Moment hierarchy for a Kitaev–Heisenberg-type model on the star lattice, K = (1, 1), J = −0.2

Spins 1/2 with Pauli matrices σ = (X, Y, Z) sit on the infinite star lattice (3.12²). Its 2D cell has 18 sites (A1 to A18), and A16(1,−1) is A16 shifted by (1,−1) cells. Each cell's 27 bonds form two symmetry classes:
class 1, K₁ = 1: x-bonds A1–A10, A3–A4, A7–A12, A9–A13, A11–A17, A14–A16; y-bonds A1–A2, A3–A5, A6–A12, A8–A9, A11–A18, A14–A15; z-bonds A2–A10, A4–A5, A6–A7, A8–A13, A15–A16, A17–A18 (making triangles)
class 2, K₂ = 1: x-bonds A2–A6, A5–A8, A15–A18; y-bonds A4–A16(1,−1), A7–A13(0,1), A10–A17(1,0); z-bonds A1–A3, A9–A11, A12–A14 (making dimers)
H = Σ K σᵞᵢσᵞⱼ + J Σ σᵢ·σⱼ counts each bond once, with J = −0.2. Here γ is the bond's own axis. Bound the ground-state energy per site, e.

Bounds and proved ranges are rounded outwards (lower ends down, upper ends up). Gaps and percentages come from the printed numbers.

Let k₁, k₂ be the means of ⟨σᵞσᵞ⟩ over each class and c₁, c₂ those of ⟨σ·σ⟩ over each class. Then e = k₁ + 0.5 k₂ − 0.2 c₁ − 0.1 c₂. A symmetry that permutes the bonds' axes permutes X, Y and Z with them, by a rotation that includes time reversal if the permutation is odd. One bond is diagonal in Bell states, with levels −0.4, −1.2, 0.8, 0.8. Term by term, e ≥ −(3/2) × 1.2 = −1.8000.

Any state bounds e from above. These repeat a unit along the given cell vectors, perhaps with commuting or disjoint gates on top, so that interval arithmetic can evaluate them on the infinite lattice.
optimized unit | repeated by | e ≤
18 unentangled spins | (1,0) (0,1) | −0.5 + 10⁻⁶
18 spins with 27 commuting gates exp(−iθSᶻSᶻ), one a bond, in local axes | (1,0) (0,1) | −0.7000
one 12-site and one 6-site cluster | (1,0) (0,1) | −0.6963
one 12-site and one 6-site cluster joined by three 4-site and two 3-site gates | (1,0) (0,1) | −0.7574

The matrix ⟨P†Q⟩ over any list of operators is positive semidefinite in every state. A ground state averaged over symmetries keeps its energy, so entries can be equated under translations and 36 point operations, and many vanish or coincide by spin symmetries and time reversal. Optimizing over the remaining entries, or moments, is a semidefinite program, whose dual certificate is verified in interval arithmetic. The list is centred on A1, with 1 included, and reach is the sum of an operator's sites' distances from the centre, in bonds. For example, with A1, A10, A2, A3 as sites 0 to 3, the matrix's real part includes
P \ Q | X₀ | X₁ | X₂ | iZ₀Y₂ | iZ₀Y₃
X₀ | 1 | k₁ | ⟨X₀X₂⟩ | k₁ | ⟨Y₀Y₃⟩
X₁ | k₁ | 1 | ⟨X₀X₂⟩ | 0 | 0
X₂ | ⟨X₀X₂⟩ | ⟨X₀X₂⟩ | 1 | −⟨X₀X₂⟩ | 0
iZ₀Y₂ | k₁ | 0 | −⟨X₀X₂⟩ | 1 | ⟨Y₂Y₃⟩
iZ₀Y₃ | ⟨Y₀Y₃⟩ | 0 | 0 | ⟨Y₂Y₃⟩ | 1

rung | operators added (how many) | moments | e ≥ | relative gap to −0.7574 | uncertified k₁, k₂, c₁, c₂ | seconds
1 | X, Y, Z to reach 1 (12); H's own bond strings to reach 1 (9) | 7 | −0.8985 | 19% | −0.52, −0.62, −0.14, 0.96 | <0.1
2 | X, Y, Z to reach 5 (102); H's own bond strings to reach 6 (51) | 281 | −0.8983 | 19% | −0.52, −0.63, −0.15, 0.96 | <0.1
3 | other Pauli strings on bonds to reach 4 (54) | 364 | −0.8392 | 11% | −0.48, −0.60, −0.15, 0.87 | 0.1
4 | products of spins two steps apart to reach 3 (72) | 706 | −0.8281 | 9.3% | −0.46, −0.62, −0.16, 0.87 | 0.3
5 | three-spin products to reach 2 (81) | 1273 | −0.8206 | 8.3% | −0.44, −0.66, −0.16, 0.86 | 0.7
6 | X, Y, Z to reach 6 (144); H's own bond strings to reach 9 (117); other Pauli strings on bonds to reach 8 (162); products of spins two steps apart to reach 4 (126); three-spin products to reach 6 (432) | 6982 | −0.8040 | 6.2% | −0.42, −0.66, −0.16, 0.86 | 68
Three-spin products live on connected triples.

Starting from rung 5's −0.8206, each group of operators is either dropped or extended by one shell, and the extensions' gains were used to choose rung 6:
operators | e ≥ if dropped | next reach (how many) | moments | e ≥ if extended
X, Y, Z | −0.8284 | 6 (144) | 1663 | −0.8199
H's own bond strings | −0.8210 | 7 (75) | 1516 | −0.8184
other Pauli strings on bonds | −0.8284 | 5 (90) | 1483 | −0.8171
products of spins two steps apart | −0.8262 | 4 (126) | 1660 | −0.8194
three-spin products | −0.8281 | 3 (189) | 1504 | −0.8147
Of the extensions that were run, that of three-spin products gains most, 0.0059 or 9.3% of that rung's gap.

Rung 6 raises the −1.8000 found by hand to −0.8040, with a separate certificate that isn't printed. So −0.8040 ≤ e ≤ −0.7574, which is 0.2574 to 0.3040 below the unentangled state's −0.5. Minimizing and maximizing a mean under rung 5 and e ≤ −0.7574 bounds it too.
symmetry-averaged mean | rung 6, uncertified | best trial state | proved range
k₁ | −0.420 | −0.398 | −0.565 to −0.201
k₂ | −0.659 | −0.624 | −0.904 to −0.365
c₁ | −0.161 | −0.199 | not run
c₂ | 0.863 | 0.872 | ≥ 0.082

At other values of J, rung 5 and a state with commuting gates, its repeating unit and angles chosen afresh for each row, give these bounds, beside the rung's uncertified means:
J | e ≥ | e ≤ | relative gap | k₁ | k₂ | c₁ | c₂
−0.8 | −1.1917 | −1.0169 | 17% | −0.10 | −0.77 | 0.55 | 0.67
−0.6 | −1.0278 | −0.8647 | 19% | −0.20 | −0.77 | 0.38 | 0.71
−0.4 | −0.9010 | −0.7585 | 19% | −0.33 | −0.73 | 0.11 | 0.81
0 | −0.8047 | −0.7244 | 11% | −0.50 | −0.61 | −0.50 | −0.61
0.2 | −1.1311 | −0.9744 | 16% | −0.46 | −0.64 | −0.68 | −2.12
0.6 | −1.8576 | −1.5761 | 18% | −0.40 | −0.68 | −0.75 | −2.22